A polyomino of 13 squares in the magnetic field B = 1.5

· ■ · · ·
■ ■ ■ ■ ■
■ ■ ■ ■ ·
■ · ■ ■ ·

These unit squares have the origin at the picture's lower left corner. Bound the lowest eigenvalue λ₁ of the continuum (−i∇ − A)², with curl A = B and hard walls.

Bounds, including that on |A|, are rounded outwards (lower ones down, upper ones up). Percentages come from the printed bounds.

The flux is 1.5×13/2π = 3.10 quanta. Take A = B(−0.6y + 1.1, 0.4x − 0.8).

hull corner | A/B | squared
(0, 0) | (1.1, −0.8) | 1.85
(4, 0) | (1.1, 0.8) | 1.85
(5, 2) | (−0.1, 1.2) | 1.45
(5, 3) | (−0.7, 1.2) | 1.93
(2, 4) | (−1.3, 0) | 1.69
(1, 4) | (−1.3, −0.4) | 1.85
(0, 3) | (−0.7, −0.8) | 1.13

So |A| ≤ 1.39B, and by the triangle inequality no √λₙ moves faster than 1.39 per unit of B. If the bound so carried for level n exceeds Ritz value n − 1, Lehmann–Goerisch restores tight lower bounds below n. Each step thus spends at least one level. At B = 0, where Lehmann–Goerisch starts the chain from Liu's bound on a higher level, 2.4078 ≤ λ₁ ≤ 2.4081. Each row carries one bound to the next field, checks it against the Ritz value below it, and encloses λ₁ there.

at the old B | new B | carried bound | Ritz | λ₁
λ₂₂ ≥ 28.86 | 0.09 | (√28.86 − 0.1251)² ≥ 27.53 | λ₂₁ ≤ 27.35 | 2.408 to 2.410
λ₂₁ ≥ 27.09 | 0.12 | (√27.09 − 0.0417)² ≥ 26.65 | λ₂₀ ≤ 26.43 | 2.409 to 2.410
λ₂₀ ≥ 26.28 | 0.25 | (√26.28 − 0.1807)² ≥ 24.45 | λ₁₉ ≤ 24.16 | 2.415 to 2.417
λ₁₈ ≥ 23.62 | 0.28 | (√23.62 − 0.0417)² ≥ 23.21 | λ₁₇ ≤ 23.02 | 2.418 to 2.419
λ₁₇ ≥ 22.85 | 0.34 | (√22.85 − 0.0834)² ≥ 22.05 | λ₁₆ ≤ 21.81 | 2.422 to 2.424
λ₁₆ ≥ 21.66 | 0.45 | (√21.66 − 0.1529)² ≥ 20.26 | λ₁₅ ≤ 20.15 | 2.434 to 2.435
λ₁₅ ≥ 20.08 | 0.5 | (√20.08 − 0.0695)² ≥ 19.46 | λ₁₄ ≤ 19.37 | 2.440 to 2.441
λ₁₄ ≥ 19.25 | 0.62 | (√19.25 − 0.1668)² ≥ 17.81 | λ₁₃ ≤ 17.71 | 2.457 to 2.459
λ₁₃ ≥ 17.61 | 0.7 | (√17.61 − 0.1112)² ≥ 16.68 | λ₁₂ ≤ 16.57 | 2.471 to 2.473
λ₁₂ ≥ 16.49 | 0.74 | (√16.49 − 0.0556)² ≥ 16.04 | λ₁₁ ≤ 15.89 | 2.479 to 2.480
λ₁₁ ≥ 15.86 | 0.84 | (√15.86 − 0.139)² ≥ 14.77 | λ₁₀ ≤ 14.66 | 2.499 to 2.500
λ₁₀ ≥ 14.60 | 0.99 | (√14.60 − 0.2085)² ≥ 13.05 | λ₉ ≤ 12.97 | 2.535 to 2.536
λ₉ ≥ 12.88 | 1.04 | (√12.88 − 0.0695)² ≥ 12.38 | λ₈ ≤ 12.20 | 2.548 to 2.549
λ₈ ≥ 12.11 | 1.12 | (√12.11 − 0.1112)² ≥ 11.34 | λ₇ ≤ 11.24 | 2.570 to 2.571
λ₇ ≥ 11.17 | 1.18 | (√11.17 − 0.0834)² ≥ 10.61 | λ₆ ≤ 10.48 | 2.588 to 2.589
λ₆ ≥ 10.40 | 1.31 | (√10.40 − 0.1807)² ≥ 9.267 | λ₅ ≤ 9.087 | 2.629 to 2.630
λ₅ ≥ 9.023 | 1.5 | (√9.023 − 0.2641)² ≥ 7.506 | λ₄ ≤ 7.380 | 2.69705 to 2.69746

After 17 steps with 2051 quintic functions (6.3 s), 2.69705 ≤ λ₁ ≤ 2.69746, a width of 0.14% of the magnetic shift, which is about 2.69746 − 2.4078 = 0.28966. Also 3.971 ≤ λ₂ ≤ 3.973 and 5.888 ≤ λ₃ ≤ 5.891. The Landau bound λ₁ ≥ B reaches 56% of λ₁, and the diamagnetic bound, which is the field-free 2.4078, reaches 89%. Uncertified, the field-free state has the position covariance C ≈ [0.542, −0.108; −0.108, 0.254], so its shift B² det C/tr C ≈ 0.356 in the best linear gauge is 1.23 times the true one.